Closed-form bounds for a C₂₄H₁₆ hydrocarbon with five hexagons in the Hubbard model

The molecule is C₂₄H₁₆, with the SMILES C=C1C=CC(=CC2=C3C=CC4=CC=CC5=CC=C(C=C2)C3=C54)C=C1. Its 24 carbons, numbered in that order, have one π orbital each, and the 28 bonds are 1–2–…–20, 21–22, 23–24, 2–24, 5–23, 7–20, 8–21, 11–22, 15–22 and 18–21. The Hamiltonian is H = −t Σ hᵢⱼ + U Σ nᵢ↑nᵢ↓, where hᵢⱼ = Σσ (c†ᵢσ cⱼσ + h.c.) hops along a bond. Here t = 1 and U = 8, so energies are in units of t.

We bracket E₀, the lowest energy of this finite lattice model with 24 π electrons, from the bond graph and its spectrum. Working figures are rounded, while bounds come from interval arithmetic.

Bounds are rounded outwards (lower ones down, upper ones up), and working figures to the nearest. Gaps and percentages come from the printed bounds.

The graph is bipartite, with the 12 atoms 1, 3, 5, 7, 9, 11, 13, 15, 17, 19, 21 and 24 on one sublattice and 12 on the other, so by Lieb's theorem the ground state has spin 0. Its adjacency matrix A has no zero eigenvalues, and the eigenvalues are ±x, where y = x² solves y¹² − 28y¹¹ + 337y¹⁰ − … + 36 = 0. So x = 2.55481, 2.22520, 2.03449, 1.82205, 1.59036, 1.32701, 1.24954, 1 (twice), 0.90138, 0.59862 and 0.20009. Dropping the repulsion gives E₀ ≥ −2Σx ≥ −33.008.

At half filling the repulsion equals 4Σ(nᵢ − 1)². Give each atom all of its repulsion and half of each hop. Its d neighbours act as one orbital with hopping √d/2, so that star's lowest energy is 2 − √(4 + d). With one of degree 1, 14 of degree 2 and nine of degree 3, E₀ ≥ −0.2361 − 14×0.4495 − 9×0.6458 = −12.3413.

Langer and Mattis's bound splits H − 48 by spin, into two copies of Tσ + 2Σsᵢ(nᵢσ − ½), where Tσ is one spin's hopping and sᵢ = 2nᵢ,−σ − 1 = ±1 is conserved. With s the diagonal matrix of those signs, each is at least −½tr√(A² + 4 − 2(As + sA)). Changing sign on one sublattice reverses only the last term, so by concavity it can be dropped:
E₀ ≥ 48 − tr√(A² + 4) ≈ 48 − 2(3.2445 + 2.9919 + 2.8529 + 2.7055 + 2.5552 + 2.4002 + 2.3583 + 2×2.2361 + 2.1937 + 2.0877 + 2.0100) = −11.7442, and the certified bound is E₀ ≥ −11.745.

Counting closed walks avoids the eigenvalues. From tr A² = 56, Jensen's inequality gives E₀ ≥ 48 − 24√(7/3 + 4) ≥ −12.399. The graph has 28 bonds, 41 two-bond paths, 59 three-bond paths, nine three-armed stars and five 6-cycles, so tr A⁴ = 2×28 + 4×41 = 220 and tr A⁶ = 2×28 + 12×41 + 6×59 + 12×9 + 12×5 = 1070. The Gauss rule with these moments of y = x² has nodes at the roots of 134y² − 835y + 720, 1.0338 and 5.1976, with weights 16.5094 and 7.4906. It can only overestimate √(y + 4), whose fourth derivative is negative, so E₀ ≥ −11.758, which recovers 98% of the 0.654 that Jensen lost.

For upper bounds, let the two spins fill the negative levels of −A with opposite staggered potentials ±Δ. At Δ = 3.7, with ω = √(x² + Δ²), each eigenvalue ±x contributes −x²/ω to the hopping energy and Δ/ω to the total staggered moment.

x | eigenvalues | ω | x²/ω | Δ/ω
2.55481 | 2 | 4.49634 | 1.45164 | 0.82289
2.22520 | 2 | 4.31758 | 1.14683 | 0.85696
2.03449 | 2 | 4.22246 | 0.98027 | 0.87627
1.82205 | 2 | 4.12430 | 0.80495 | 0.89712
1.59036 | 2 | 4.02731 | 0.62802 | 0.91873
1.32701 | 2 | 3.93077 | 0.44799 | 0.94129
1.24954 | 2 | 3.90530 | 0.39980 | 0.94743
1.00000 | 4 | 3.83275 | 0.26091 | 0.96536
0.90138 | 2 | 3.80821 | 0.21335 | 0.97159
0.59862 | 2 | 3.74811 | 0.09561 | 0.98716
0.20009 | 2 | 3.70541 | 0.01080 | 0.99854

The hopping energy is −13.40216, and the moment per atom is m = 0.929058. Each atom's double occupancy is (1 − mᵢ²)/4, and uneven moments only lower the total, so this spin-density wave's repulsion is at most 48(1 − m²) ≈ 6.56886, and E₀ ≤ −6.833. A self-consistent unrestricted determinant reaches −6.845, with |n↑ − n↓| = 0.97 (1), 0.94 (3, 4, 6, 9, 10, 12, 13, 14, 16, 17, 19, 20, 23, 24) and 0.91 (2, 5, 7, 8, 11, 15, 18, 21, 22) on the atoms in brackets.

A product of singlets puts the six-electron ground state on the hexagons {2, 3, 4, 5, 23, 24}, {7, 8, 18, 19, 20, 21} and {11, 12, 13, 14, 15, 22} (at most −2.0481 each) and the two-electron one on 9–10 and 16–17 (4 − √20 = −0.4721 each), and leaves one electron on each of atoms 1 and 6. The other eight bonds average to zero, so E₀ ≤ −7.088.

With the product of singlets, −11.745 ≤ E₀ ≤ −7.088, a gap of 66% of that state's binding energy from separate atoms. The ground state is also a trial state at any other U′, with energy E₀ + (U′ − 8)D, where D = Σ⟨nᵢ↑nᵢ↓⟩. Langer and Mattis's bound is −20.596 at U′ = 3 and −4.292 at U′ = 25.5, so (−4.292 + 7.088)/17.5 ≤ D ≤ (−7.088 + 20.596)/5. The mean double occupancy D/24 therefore lies between 0.006 and 0.113.